Intermediate Hamiltonians for a sum of two powers

In the continuum in three dimensions, H = −∇² + V(r) (ħ = 1, mass ½), with V(r) = r³ + √r. Bound the lowest level E with ℓ = 2 and with ℓ = 3, by splitting off a solvable harmonic Hamiltonian H₀ and projecting the rest on N functions. Errors, in brackets, are relative to the kinetic energy.

Bounds are rounded outwards (lower ones down, upper ones up). Errors come from the printed numbers.

Write H = H₀ + W with W > 0. By Cauchy–Schwarz, W ≥ Σ|i⟩(B⁻¹)ᵢⱼ⟨j| for any N functions, where Bᵢⱼ = ⟨i|1/W|j⟩. Bazley takes H₀'s lowest eigenstates, so the levels are bounded below by those of an N×N matrix, but capped at the first level of H₀ that is left out. Ritz's upper bound uses ⟨i|W|j⟩ in place of B⁻¹. Integrals and eigenvalues are enclosed in interval arithmetic, and errors are measured from the middle of a validated node count's interval. The tables give that matrix's lowest eigenvalue (the lower end of its enclosure), the cap, and the resulting bounds.

For ℓ = 2, 10.33834073 < E < 10.33834074, with a kinetic energy near 5.61, and the next level is between 17.35448 and 17.35449, with a kinetic energy near 9.79. The base potential 1.44r² leaves W = √r − 1.44r² + r³. H₀'s levels begin 8.4, 13.2 and 18, and its first two reduced radial functions are r³e^(−3r²/5) and (1 − 12r²/35)r³e^(−3r²/5). In the first, ⟨1/W⟩ ≈ 0.731244, whose inverse 1.36753 replaces ⟨W⟩ ≈ 2.56526. For N = 2, with normalized functions, B ≈ [[0.731244, 0.453921], [0.453921, 0.645234]] and B⁻¹ ≈ [[2.42771, −1.70789], [−1.70789, 2.75132]].
N | matrix's lowest | cap | lower | Ritz | lower, next level
1 | 9.768 | 13.2 | 9.76 (10%) | 10.97 (11%) | 13.20 (42%)
2 | 10.3106 | 18 | 10.310 (0.51%) | 10.363 (0.44%) | 16.46 (9.1%)
3 | 10.3218 | 22.8 | 10.321 (0.31%) | 10.3399 (0.028%) | 17.03 (3.3%)
4 | 10.33284 | 27.6 | 10.3328 (0.099%) | 10.3395 (0.021%) | 17.330 (0.25%)
6 | 10.3383163 | 37.2 | 10.338316 (0.00044%) | 10.338352 (0.00020%) | 17.3468 (0.078%)

Lowering the base to 1.44r² − 7.2 makes W more nearly constant, but lowers the caps. In its lowest state, ⟨1/W⟩ ≈ 0.10691912, whose inverse 9.35286 replaces ⟨W⟩ ≈ 9.76526. For N = 2, with normalized functions, B ≈ [[0.1069191, 0.01903655], [0.01903655, 0.08749496]] and B⁻¹ ≈ [[9.72978, −2.11694], [−2.11694, 11.8898]].
N | matrix's lowest | cap | lower | Ritz | lower, next level
1 | 10.553 | 6 | 6.00 (77%) | 10.97 (11%) | 6.0 (116%)
2 | 10.33647 | 10.8 | 10.3364 (0.035%) | 10.363 (0.44%) | 10.80 (67%)
3 | 10.33702 | 15.6 | 10.3370 (0.024%) | 10.3399 (0.028%) | 15.60 (18%)
4 | 10.337507 | 20.4 | 10.33750 (0.015%) | 10.3395 (0.021%) | 17.3510 (0.036%)
6 | 10.33833324 | 30 | 10.3383332 (0.00013%) | 10.338352 (0.00020%) | 17.3530 (0.015%)
The cap sets the lower bound on E at N = 1.
The lowered base gives the better lower bound on E at N = 2, 3, 4 and 6.

For ℓ = 3, 13.53441975 < E < 13.53441977, with a kinetic energy near 7.49, and the next level is between 20.85065 and 20.85066, with a kinetic energy near 11.9. The base potential 2.25r² − 0.5 leaves W = 0.5 + √r − 2.25r² + r³. H₀'s levels begin 13, 19 and 25, and its first two reduced radial functions are r⁴e^(−3r²/4) and (1 − r²/3)r⁴e^(−3r²/4). In the first, ⟨1/W⟩ ≈ 12.24839, whose inverse 0.0816434 replaces ⟨W⟩ ≈ 0.654138. For N = 2, with normalized functions, B ≈ [[12.24839, 7.960633], [7.960633, 6.844330]] and B⁻¹ ≈ [[0.334517, −0.389076], [−0.389076, 0.598640]].
N | matrix's lowest | cap | lower | Ritz | lower, next level
1 | 13.082 | 19 | 13.08 (6.1%) | 13.66 (1.7%) | 19.0 (16%)
2 | 13.310 | 25 | 13.31 (3.0%) | 13.5419 (0.10%) | 19.6 (11%)
3 | 13.4997 | 31 | 13.499 (0.47%) | 13.5371 (0.036%) | 20.57 (2.4%)
4 | 13.5338597 | 37 | 13.53385 (0.0076%) | 13.53453 (0.0015%) | 20.69 (1.4%)
6 | 13.5343969 | 49 | 13.534396 (0.00032%) | 13.5344210 (0.000017%) | 20.85051 (0.0012%)

Lowering the base to 2.25r² − 9.5 makes W more nearly constant, but lowers the caps. In its lowest state, ⟨1/W⟩ ≈ 0.1045771, whose inverse 9.56232 replaces ⟨W⟩ ≈ 9.65414. For N = 2, with normalized functions, B ≈ [[0.104577114, 0.00807367192], [0.00807367192, 0.0916990443]] and B⁻¹ ≈ [[9.6277651, −0.84767968], [−0.84767968, 10.979873]].
N | matrix's lowest | cap | lower | Ritz | lower, next level
1 | 13.5623 | 10 | 10.00 (47%) | 13.66 (1.7%) | 10.0 (91%)
2 | 13.531296 | 16 | 13.5312 (0.043%) | 13.5419 (0.10%) | 16.0 (41%)
3 | 13.53267 | 22 | 13.5326 (0.024%) | 13.5371 (0.036%) | 20.8441 (0.055%)
4 | 13.5343329 | 28 | 13.534332 (0.0012%) | 13.53453 (0.0015%) | 20.8441 (0.055%)
6 | 13.53441763 | 40 | 13.5344176 (0.000029%) | 13.5344210 (0.000017%) | 20.850617 (0.00032%)
The cap sets the lower bound on E at N = 1.
The lowered base gives the better lower bound on E at N = 2, 3, 4 and 6.